Casimir inequalities for the spin-1 Heisenberg triangular tube

Each cell n ∈ ℤ has spins aₙ, bₙ and cₙ of length 1 (ħ = 1), and

H = Σₙ [−aₙ·aₙ₊₁ − bₙ·bₙ₊₁ − cₙ·cₙ₊₁ + aₙ·bₙ + bₙ·cₙ + aₙ·cₙ].

Bound the ground-state energy per cell, e, in exact rationals by adding angular momenta.

Bounds and percentage ranges are rounded outwards (lower ends down, upper ends up). The gap and percentages come from the printed bounds.

Averaged over n, let x = ⟨aₙ·aₙ₊₁ + bₙ·bₙ₊₁ + cₙ·cₙ₊₁⟩/3 and y = ⟨aₙ·bₙ + aₙ·cₙ + bₙ·cₙ⟩/3, so that e = −3x + 3y. A block here is two groups of spins, with one coupling inside each and one between them. The pairs in a group of total length A add up to [A(A + 1) − Σs(s + 1)]/2, and groups of lengths A ≥ B have a scalar product in [−B(A + 1), AB]. A block's lowest level, averaged over its images under the lattice's symmetries, is a linear inequality on the means, and a linear program combines these.

Single bonds give x ≤ 1 and y ≥ −2, so e ≥ −3 − 6 = −9.

Blocks of three spins:
- (a₁ + b₁ + c₁)² ≥ 0 puts its three pairs' sum at or above (0 − 3×2)/2, so y ≥ −1 (the last optimum had −2).
Then e = −3x + 3y ≥ −3 − 3 = −6. An optimal point is x = 1, y = −1. Such blocks of four, five or six gain nothing in x and y alone.

All two-group blocks of up to six among seven consecutive spins (ordered a₁, b₁, c₁, a₂, …), with 5 unknowns, stay at −6.

From above, take products of blocks in which two groups at full length are coupled to their least total spin. The projection theorem gives the moments, and a bond between blocks has their product. Periods of 1, 2 and 3 cells were searched.
- Single spins, repeated every cell: point a₁, c₁ up and b₁ down. Then x = 1 and y = (−2×1 + 1)/3 = −1/3, so e ≤ −4.
- Pairs: nothing lower was found.
- Up to four spins: nothing lower was found.

Numerically, weighted clusters of 8 spins certify e ≥ −5.161 (0.2 s for the best cluster tried), and a matrix-product state of bond dimension 32 certifies e ≤ −4.951 (1 s). The gap between the rational bounds −6 and −4 is 2.00, about 40% of |e| ≈ 4.951. By the numerical bounds, the rational lower bound's own error is 41 to 53% of that gap.

The matrix-product state has x = 0.931 and y = −0.719 (uncertified). Its excess over −6 is the sum of each inequality's slack times its multiplier:

inequality | slack | multiplier | product
x ≤ 1 | 0.069 | 3 | 0.207
y ≥ −1 | 0.281 | 3 | 0.843

These products, from the rounded means, add up to 1.050.